The total spin of the ground state of a Heisenberg magnet on a graph of six sites and nine bonds

Site i has spin sᵢ and spin vector Sᵢ (ħ = 1). How large can the total spin of a ground state be, and how much does a larger spin cost?
  (a) H = 2S₁·S₂ + 2S₂·S₃ + 2S₂·S₄ + 2S₂·S₅ + 2S₂·S₆ + 3S₃·S₄ + 3S₃·S₆ + 3S₄·S₅ + 3S₅·S₆, with all spins 1/2
  (b) H = 2S₁·S₂ + S₂·S₃ + S₂·S₄ + S₂·S₅ + S₂·S₆ + 4S₃·S₄ + 4S₃·S₆ + 4S₄·S₅ + 4S₅·S₆, with spin 1/2 on site 1; 1 on sites 2, 3, 4, 5 and 6
  (c) H = S₁·S₂ + S₂·S₃ + S₂·S₄ + S₂·S₅ + S₂·S₆ + S₃·S₄ + S₃·S₆ + S₄·S₅ + S₅·S₆, with all spins 1

Bounds are rounded outwards (lower ones down, upper ones up). Percentages come from the rounded numbers as printed.

(a) First take the state with
  S₃ + S₅ (spin 1) and S₄ + S₆ (spin 1) coupled to spin 0, with scalar product −2
  the singlet S₁·S₂ = −3/4
In a group of sites at its largest spin p, Sᵢ acts as sᵢ/p times the group's spin, and an inner bond gives sᵢsⱼ. A bond between separate factors of the state gives ⟨Sᵢᶻ⟩⟨Sⱼᶻ⟩. This gives ⟨H⟩ = 2·(−3/4) + 3·(−1/2) + 3·(−1/2) + 3·(−1/2) + 3·(−1/2) = −15/2 = −7.5.

Over all pairs of a group with total spin S, Σ Sᵢ·Sⱼ = [S(S+1) − Σ sᵢ(sᵢ+1)]/2. Two groups of sites whose spins add up to p and q have, at total spin S, a scalar product of at least [S(S+1) − p(p+1) − q(q+1)]/2. When a block's field μ equals one of its allowed values of S, S(S+1)/2 − μS is least there. A multiplet of spin 1 or more has a member with Σᵢ Sᵢᶻ ≥ 1. On it, write H as the sum of the left sides in
  2[S₁·S₂ − (S₁ + S₂)ᶻ] ≥ 2[(2 − 2·(3/4))/2 − 1] = −3/2
  2[(S₃ + S₅)·(S₄ + S₆) − (S₃ + S₄ + S₅ + S₆)ᶻ] ≥ 2[(2 − 2·2)/2 − 1] = −4
  S₂·S₃ + S₂·S₄ + S₃·S₄ ≥ (3/4 − 3·(3/4))/2 = −3/4
  S₂·S₃ + S₂·S₆ + S₃·S₆ ≥ −3/4
  S₂·S₄ + S₂·S₅ + S₄·S₅ ≥ −3/4
  S₂·S₅ + S₂·S₆ + S₅·S₆ ≥ −3/4
  2Σᵢ Sᵢᶻ ≥ 2
The shared terms add up: −2 + 2 = 0 for S₁ᶻ, S₂ᶻ, S₃ᶻ, S₅ᶻ, S₄ᶻ, S₆ᶻ; 2 + 1 = 3 for S₃·S₄, S₃·S₆, S₄·S₅, S₅·S₆; 1 + 1 = 2 for S₂·S₃, S₂·S₄, S₂·S₆, S₂·S₅. So its energy is at least −13/2 = −6.5.

Every ground state therefore has spin 0, and reaching spin 1 costs at least −13/2 + 15/2 = 1. Numerically (uncertified) the two energies are −7.500 and −5.500, so that is 50% of the true cost.

(b) First take the state with
  S₁ and S₂ coupled to spin 1/2 up, with scalar product −1 and ⟨S₁ᶻ⟩ = −1/6, ⟨S₂ᶻ⟩ = 2/3
  S₃ + S₅ (spin 2) and S₄ + S₆ (spin 2) coupled to spin 0, with scalar product −6
The moments follow from a rule: if spins p and q are coupled to total spin S with Sᶻ = S, the first has the mean z component [S(S+1) + p(p+1) − q(q+1)]/(2S + 2). This gives ⟨H⟩ = 2·(−1) + 4·(−3/2) + 4·(−3/2) + 4·(−3/2) + 4·(−3/2) = −26.

If the spins of two groups of sites add up to p ≥ q, the scalar product of their spin vectors is at least −q(p + 1). A multiplet of spin 3/2 or more has a member with Σᵢ Sᵢᶻ ≥ 3/2. On it, write H as the sum of the left sides in
  2(−S₁ᶻ) ≥ −1
  (1/3)S₁·S₂ ≥ −(1/3)·(1/2)·2 = −1/3
  (5/3)[S₁·S₂ − (3/2)(S₁ + S₂)ᶻ] ≥ (5/3)[(15/4 − 3/4 − 2)/2 − 9/4] = −35/12
  (7/2)[(S₃ + S₅)·(S₄ + S₆) − (S₃ + S₄ + S₅ + S₆)ᶻ] ≥ (7/2)[(2 − 2·6)/2 − 1] = −21
  (1/2)[S₂·S₃ + S₂·S₄ + S₃·S₄ − (S₂ + S₃ + S₄)ᶻ] ≥ (1/2)[(2 − 3·2)/2 − 1] = −3/2
  (1/2)[S₂·S₃ + S₂·S₆ + S₃·S₆ − (S₂ + S₃ + S₆)ᶻ] ≥ −3/2
  (1/2)[S₂·S₄ + S₂·S₅ + S₄·S₅ − (S₂ + S₄ + S₅)ᶻ] ≥ −3/2
  (1/2)[S₂·S₅ + S₂·S₆ + S₅·S₆ − (S₂ + S₅ + S₆)ᶻ] ≥ −3/2
  (9/2)Σᵢ Sᵢᶻ ≥ 27/4
Here −2 − (5/3)·(3/2) + 9/2 = 0 for S₁ᶻ; 1/3 + 5/3 = 2 for S₁·S₂; −(5/3)·(3/2) − 1/2 − 1/2 − 1/2 − 1/2 + 9/2 = 0 for S₂ᶻ; 7/2 + 1/2 = 4 for S₃·S₄, S₃·S₆, S₄·S₅, S₅·S₆; −7/2 − 1/2 − 1/2 + 9/2 = 0 for S₃ᶻ, S₅ᶻ, S₄ᶻ, S₆ᶻ; 1/2 + 1/2 = 1 for S₂·S₃, S₂·S₄, S₂·S₆, S₂·S₅. So its energy is at least −49/2 = −24.5.

Every ground state therefore has spin 1/2, and reaching spin 3/2 costs at least −49/2 + 26 = 3/2 = 1.5. Numerically the two energies are −26.000 and −23.000, so that is 50% of the true cost.

(c) First take the state with
  S₄ + S₆ (spin 2) and S₃ + S₅ (spin 2) coupled to spin 0, with scalar product −6
  the singlet S₁·S₂ = −2
This gives ⟨H⟩ = −2 − 3/2 − 3/2 − 3/2 − 3/2 = −8.

A multiplet of spin 3 or more has a member with Σᵢ Sᵢᶻ ≥ 3. On it, write H as the sum of the left sides in
  (12/7)(−S₁ᶻ) ≥ −12/7
  (6/7)[S₁·S₂ − (S₁ + S₂)ᶻ] ≥ (6/7)[(2 − 2·2)/2 − 1] = −12/7
  (1/7)S₂·(S₁ + S₃ + S₄ + S₅ + S₆) ≥ −(1/7)·1·6 = −6/7
  (4/7)[(S₃ + S₅)·(S₄ + S₆) − 3(S₃ + S₄ + S₅ + S₆)ᶻ] ≥ (4/7)[(12 − 2·6)/2 − 9] = −36/7
  (3/7)[S₂·S₃ + S₂·S₄ + S₃·S₄ − (S₂ + S₃ + S₄)ᶻ] ≥ (3/7)[(2 − 3·2)/2 − 1] = −9/7
  (3/7)[S₂·S₃ + S₂·S₆ + S₃·S₆ − (S₂ + S₃ + S₆)ᶻ] ≥ −9/7
  (3/7)[S₂·S₄ + S₂·S₅ + S₄·S₅ − (S₂ + S₄ + S₅)ᶻ] ≥ −9/7
  (3/7)[S₂·S₅ + S₂·S₆ + S₅·S₆ − (S₂ + S₅ + S₆)ᶻ] ≥ −9/7
  (18/7)Σᵢ Sᵢᶻ ≥ 54/7
Here −12/7 − 6/7 + 18/7 = 0 for S₁ᶻ; 6/7 + 1/7 = 1 for S₁·S₂; −6/7 − 3/7 − 3/7 − 3/7 − 3/7 + 18/7 = 0 for S₂ᶻ; 1/7 + 3/7 + 3/7 = 1 for S₂·S₃, S₂·S₄, S₂·S₅, S₂·S₆; 4/7 + 3/7 = 1 for S₃·S₄, S₃·S₆, S₄·S₅, S₅·S₆; −(4/7)·3 − 3/7 − 3/7 + 18/7 = 0 for S₃ᶻ, S₅ᶻ, S₄ᶻ, S₆ᶻ. So its energy is at least −48/7 ≥ −6.8572.

Every ground state therefore has spin at most 2, and reaching spin 3 costs at least −48/7 + 8 = 8/7 ≥ 1.1428. Numerically the two energies are −8.000 and −5.000, so that is 38% of the true cost.